Onsager's lower bound for Mo⁸⁺

Mo⁸⁺ (selenium-like molybdenum) has 34 electrons and a fixed nucleus, with H = Σᵢ(−½∇ᵢ² − 42/rᵢ) + W (continuum, nonrelativistic, atomic units), where W sums 1/rᵢⱼ over 561 pairs. Bound its lowest energy E by replacing W with a one-electron potential.

Bounds are rounded outwards (lower ones down, upper ones up). Gaps and percentages come from the printed numbers.

The Hartree–Fock determinant [Ar] 3d¹⁰ 4s² 4p⁴ ³P gives E ≤ −3958. Its repulsion, 1344, is a spherical Hartree energy of 1460 less X = 116 for exchange and self-interaction. Dropping W leaves hydrogenic shells with 2, 8, 18 and 6 electrons, so E ≥ −42²(2/2 + 8/8 + 18/18 + 6/32) ≥ −5623.

Smear each electron into a unit cloud ∝ exp(−|x − xᵢ|²/s²). By Newton's theorem two clouds repel by at most 1/rᵢⱼ, and the 34 clouds minus any screening charge σ have positive Coulomb energy, a square that we drop. If σ is a sum of Gaussians with charges q and radii a,

W ≥ Σᵢu(rᵢ) − D,  u(r) = Σq erf(r/√(a² + s²))/r − 1/(√(2π)s),  D = ΣΣqq′/√(π(a² + a′²)).

The electrons are now independent, so E is at least the sum of the 34 lowest levels of −½∇² − 42/r + u, less D. One Gaussian, with q = 29.1, a = 0.27 and s = 0.091, makes u = 29.1 erf(r/√0.081181)/r − 1/(0.091√(2π)) and D = 29.1²/(0.27√(2π)) ≤ 1251.22. Sturm counts bound the levels from below, per electron: 1s² −771.94, 2s² −119.89, 2p⁶ −117.16, 3s² −27.09, 3p⁶ −24.30, 3d¹⁰ −17.88, 4s² −13.86, 4p⁴ −12.95, so E ≥ −2944.92 − 1251.22 ≥ −4197.

Mean radii run from 0.036 to 1.1, so let each electron take, at each r, the allowed s that makes u largest. Each row refits the parameters (the first four rows start from the later ones), and its gap is measured from −3958.

Gaussians in σ | total charge | allowed widths | E ≥ | gap | gap/X | seconds
1 | 29.1 | 0.091 | −4197 | 239 | 2.06 | 0.8
4 | 34 | 0.078 | −4151 | 193 | 1.66 | 0.8
4 | 34 | 0.047, 0.14 | −4095 | 137 | 1.18 | 0.7
4 | 33.94 | 0.042, 0.099, 0.22 | −4083 | 125 | 1.08 | 0.8
1 | 27.8 | all | −4147 | 189 | 1.63 | 0.4
2 | 31.7 | all | −4073 | 115 | 0.991 | 0.6
3 | 33.2 | all | −4068 | 110 | 0.948 | 2
4 | 33.9 | all | −4066 | 108 | 0.931 | 3

Of the first row's gap, more Gaussians alone remove 19%, free widths alone 21%, and both 55%.

With the single width 0.078, (q, a) = (1.4, 0.082), (6.2, 0.12), (17.5, 0.32), (8.9, 0.86) gives D ≤ 1344.69 and, per electron, the lower bounds 1s² −754.86, 2s² −113.28, 2p⁶ −108.27, 3s² −25.78, 3p⁶ −22.98, 3d¹⁰ −16.79, 4s² −11.06, 4p⁴ −10.18, so E ≥ −2806.08 − 1344.69 ≥ −4151.

The last row's (q, a) = (1.9, 0.037), (6.2, 0.11), (16.7, 0.32), (9.1, 0.84) gives D ≤ 1425.43 (the unrounded sum of self-energies near 38.9, 139, 348, 39.3 and cross terms near 115, 111, 23.2, 345, 75.1, 191). At a few radii, with one term for each Gaussian and the smeared electron's self-energy last, adding the terms as rounded:

r | best s | u(r) | screened charge 42 − ru
0.02 | 0.025 | 45 + 61 + 59 + 12 − 16 = 161 | 38.8
0.05 | 0.033 | 32.2 + 57.3 + 58.1 + 12.2 − 12.1 = 147.7 | 34.6
0.1 | 0.050 | 18.6 + 47.0 + 56.4 + 12.1 − 8.0 = 126.1 | 29.4
0.2 | 0.082 | 9.5 + 29.8 + 50.8 + 11.9 − 4.9 = 97.1 | 22.6
0.5 | 0.18 | 3.80 + 12.39 + 31.59 + 10.73 − 2.22 = 56.29 | 13.9
1 | 0.38 | 1.90 + 6.20 + 16.63 + 7.96 − 1.05 = 31.64 | 10.4
2 | 0.86 | 0.95 + 3.10 + 8.33 + 4.47 − 0.46 = 16.39 | 9.2

Its lowest levels, beside those of the bare nucleus:

subshell | electrons | −42²/2n² | level ≥ | running sum
1s | 2 | −882 | −728.04 | −1456.08
2s | 2 | −221 | −107.97 | −1672.02
2p | 6 | −221 | −100.77 | −2276.64
3s | 2 | −98.0 | −23.58 | −2323.80
3p | 6 | −98.0 | −20.66 | −2447.76
3d | 10 | −98.0 | −15.15 | −2599.26
4s | 2 | −55.1 | −7.46 | −2614.18
4p | 4 | −55.1 | −6.49 | −2640.14

So E ≥ −2640.14 − 1425.43 ≥ −4066, and the gap of 108 is 2.7% of the upper bound's size and 8.0% of the repulsion. Deleting each Gaussian in turn, without refitting, costs 40, 185, 421 and 42.

Evaluating each step in the determinant splits the gap (uncertified):

source | first row | last row
smearing | 114.5 | 47.1
square: clouds about their spherical mean | 77.1 | 59.0
square: that mean minus σ | 36.4 | 0.5
the rest: orbital relaxation, mesh and rounding | 11.0 | 1.4

The hole energy, u minus the potential of σ, stands in for exchange. Per electron:

orbital | ⟨r⟩ | s there | exchange | hole energy | ratio
1s | 0.036 | 0.029 | −14.4 | −21.8 | 1.5
2s | 0.16 | 0.069 | −5.48 | −9.63 | 1.8
2p | 0.14 | 0.063 | −5.36 | −10.7 | 2.0
3s | 0.44 | 0.15 | −2.49 | −4.44 | 1.8
3p | 0.43 | 0.15 | −2.33 | −4.55 | 2.0
3d | 0.41 | 0.14 | −2.05 | −4.56 | 2.2
4s | 1.1 | 0.43 | −0.783 | −1.73 | 2.2
4p | 1.1 | 0.43 | −0.703 | −1.64 | 2.3

Summed over the determinant's electrons, hole energies overshoot exchange by 15, 40, 42 and 5.6 in shells n = 1, 2, 3 and 4. The gap is 18 times the 4p orbital's binding energy, 6.05, far too coarse for ionization energies.